Rydberg blockade on a 7×5 array, at detuning Δ = 1

35 atoms sit on a square grid of spacing 1:
  1  2  3  4  5
  6  7  8  9 10
 11 12 13 14 15
 16 17 18 19 20
 21 22 23 24 25
 26 27 28 29 30
 31 32 33 34 35
A radius of 1.6 blockades 106 pairs. No such pair may be doubly excited. In units of half the Rabi frequency, H = −Σ σˣᵢ − Δk on the allowed configurations, where k counts excited atoms and Δ = 1. Bound the lowest energy E₀.

Bounds, including those on Hψ/ψ, ⟨k⟩ and the cliques' levels, are rounded outwards (lower ones down, upper ones up). Widths come from the printed bounds.

Keeping the blockade only inside the cliques {1,2,6,7}, {3,4,8,9}, {5}, {10,15}, {11,12,16,17}, {13,14,18,19}, {20,24,25}, {21,22,26}, {23}, {27,28,32,33}, {29,30,34,35}, {31} enlarges the space, which can only lower the energy. Each clique is then a superatom whose drive grows as √size, with lowest level −(1 + √(1 + 4×4))/2 > −2.562, −(1 + √(1 + 4×3))/2 > −2.303, −(1 + √(1 + 4×2))/2 = −2 and −(1 + √(1 + 4×1))/2 > −1.619, so E₀ ≥ −6×2.562 − 2×2.303 − 2 − 3×1.619 = −26.835.

Off-diagonal elements are ≤ 0, so E₀ ≥ min Hψ/ψ for any ψ > 0 (Barta). The N(k) configurations with k excitations leave at most F(k) atoms free to be excited. Take ψ = 0.78ᵏ. Then Hψ/ψ (last column) is lowest for an excited set that leaves the most free:
k | N | such a set | its free atoms | F | −k/0.78 − k − 0.78F ≥
0 | 1 | {} | {1…35} | 35 | −27.3
1 | 35 | {1} | {3,4,5,8…35} | 31 | −26.47
2 | 489 | {1,3} | {5,10…35} | 27 | −25.63
3 | 3543 | {1,3,5} | {11…35} | 25 | −26.35
4 | 14,510 | {1,3,5,11} | {13,14,15,18…35} | 21 | −25.51
5 | 34,475 | {1,3,5,11,13} | {15,20…35} | 17 | −24.68
6 | 47,394 | {1,3,5,11,13,15} | {21…35} | 15 | −25.4
7 | 37,282 | {1,3,5,11,13,15,21} | {23,24,25,28…35} | 11 | −24.56
8 | 16,882 | {1,3,5,11,13,15,21,31} | {23,24,25,28,29,30,33,34,35} | 9 | −25.28
9 | 4378 | {1,3,5,11,13,15,21,23,25} | {31…35} | 5 | −24.44
10 | 619 | {1,3,5,11,13,15,21,23,25,31} | {33,34,35} | 3 | −25.17
11 | 42 | {1,3,5,11,13,15,21,23,25,31,33} | {35} | 1 | −25.89
12 | 1 | {1,3,5,11,13,15,21,23,25,31,33,35} | {} | 0 | −27.39
So this ψ gives E₀ ≥ −27.39. From above, ψ = 0.75ᵏ weights the rows by N×0.5625ᵏ ≈ 1, 19.7, 155, 631, 1453, 1941, 1501, 664, 169, 24.7, 1.96, 0.0749, 0.00100. The unrounded weights give ⟨k⟩ ≥ 5.028, so E₀ ≤ −(1 + 2/0.75)⟨k⟩ ≤ −18.43.

Now let ψ be any function of k. Barta gives E₀ ≥ −24.98 if every ratio r(k) = ψ(k+1)/ψ(k) has F(k)r(k) ≤ 24.98 − k − k/r(k−1). Rounding each down:
  r(0) = 24.98/35 → 0.7137
  r(1) = (24.98 − 1 − 1/0.7137)/31 → 0.7283
  r(2) = (24.98 − 2 − 2/0.7283)/27 → 0.7494
  r(3) = (24.98 − 3 − 3/0.7494)/25 → 0.719
  r(4) = (24.98 − 4 − 4/0.719)/21 → 0.7341
  r(5) = (24.98 − 5 − 5/0.7341)/17 → 0.7746
  r(6) = (24.98 − 6 − 6/0.7746)/15 → 0.7489
  r(7) = (24.98 − 7 − 7/0.7489)/11 → 0.7848
  r(8) = (24.98 − 8 − 8/0.7848)/9 → 0.754
  r(9) = (24.98 − 9 − 9/0.754)/5 → 0.8087
  r(10) = (24.98 − 10 − 10/0.8087)/3 → 0.8714
  r(11) = (24.98 − 11 − 11/0.8714)/1 → 1.3566
and finally 24.98 − 12 − 12/1.3566 ≈ 4.1 ≥ 0. This is a tridiagonal eigenproblem with squared off-diagonals (k+1)F(k) = 35, 62, 81, 100, 105, 102, 105, 88, 81, 50, 33, 12. Rayleigh's upper bound replaces F(k) by its mean (k+1)N(k+1)/N(k), giving 35, 2²×489/35 ≈ 55.9, 3²×3543/489 ≈ 65.2, 4²×14510/3543 ≈ 65.5, 5²×34475/14510 ≈ 59.4, 6²×47394/34475 ≈ 49.5, 7²×37282/47394 ≈ 38.5, 8²×16882/37282 ≈ 29.0, 9²×4378/16882 ≈ 21.0, 10²×619/4378 ≈ 14.1, 11²×42/619 ≈ 8.21, 12²×1/42 ≈ 3.43.

Or each excited atom brings its own factor:
atoms | neighbours | factor | true occupation ≈
1, 5, 31, 35 | 1: {2,6,7} | 1.02 | 0.59
2, 4, 32, 34 | 2: {1,3,6,7,8} | 0.51 | 0.03
3, 33 | 3: {2,4,7,8,9} | 1.02 | 0.55
6, 10, 26, 30 | 6: {1,2,7,11,12} | 0.61 | 0.04
11, 15, 21, 25 | 11: {6,7,12,16,17} | 1.02 | 0.53
16, 20 | 16: {11,12,17,21,22} | 0.61 | 0.05
7, 9, 27, 29 | 7: {1,2,3,6,8,11,12,13} | 0.34 | 0.002
8, 28 | 8: {2,3,4,7,9,12,13,14} | 0.61 | 0.04
12, 14, 22, 24 | 12: {6,7,8,11,13,16,17,18} | 0.51 | 0.03
13, 23 | 13: {7,8,9,12,14,17,18,19} | 1.02 | 0.48
17, 19 | 17: {11,12,13,16,18,21,22,23} | 0.34 | 0.003
18 | 18: {12,13,14,17,19,22,23,24} | 0.61 | 0.05
Of the 159,651 configurations, none is worse than the first of these three:
  none excited, all free: −12×1.02 − 8×0.51 − 9×0.61 − 6×0.34 ≥ −23.850
  {1,3,5,11,13,15,21,23,25,31,33,35} excited, none free: −12 − 12/1.02 ≥ −23.765
  {1,3,10,11,13,20,21,23,30,31,33} excited, none free: −11 − 8/1.02 − 3/0.61 ≥ −23.762
So E₀ ≥ −23.850, against −27.39 with one factor.

Barta's and Rayleigh's bounds, each optimized separately, with parameters counted after symmetry and widths relative to the 8.3093 that driving provably gains below −12:
  ψ(k), from the two tridiagonal eigenvalues (12 parameters): [−24.9764, −18.5663], 77%
  a factor per excited atom (12 parameters, 0.9 s): [−23.7819, −20.2335], 43%
  × a function of k (23 parameters, 3 s): [−22.5238, −20.2485], 27%
  × a factor per free atom (34 parameters, 4 s): [−20.8714, −20.3004], 6.9%
  × pair factors at distance 2 in the blockade graph (73 parameters, 31 s): [−20.5598, −20.3041], 3.1%
  eigenvector (all 159,651 configurations, 0.8 s): [−20.3094, −20.3093]

Eigenvectors also give E₀ ≥ −18.6426 at Δ = 0.75 and −22.2284 at 1.25. By concavity in Δ, the ground state's ⟨k⟩ lies between 4(20.3093 − 18.6426) = 6.6668 and 4(22.2284 − 20.3093) = 7.6764.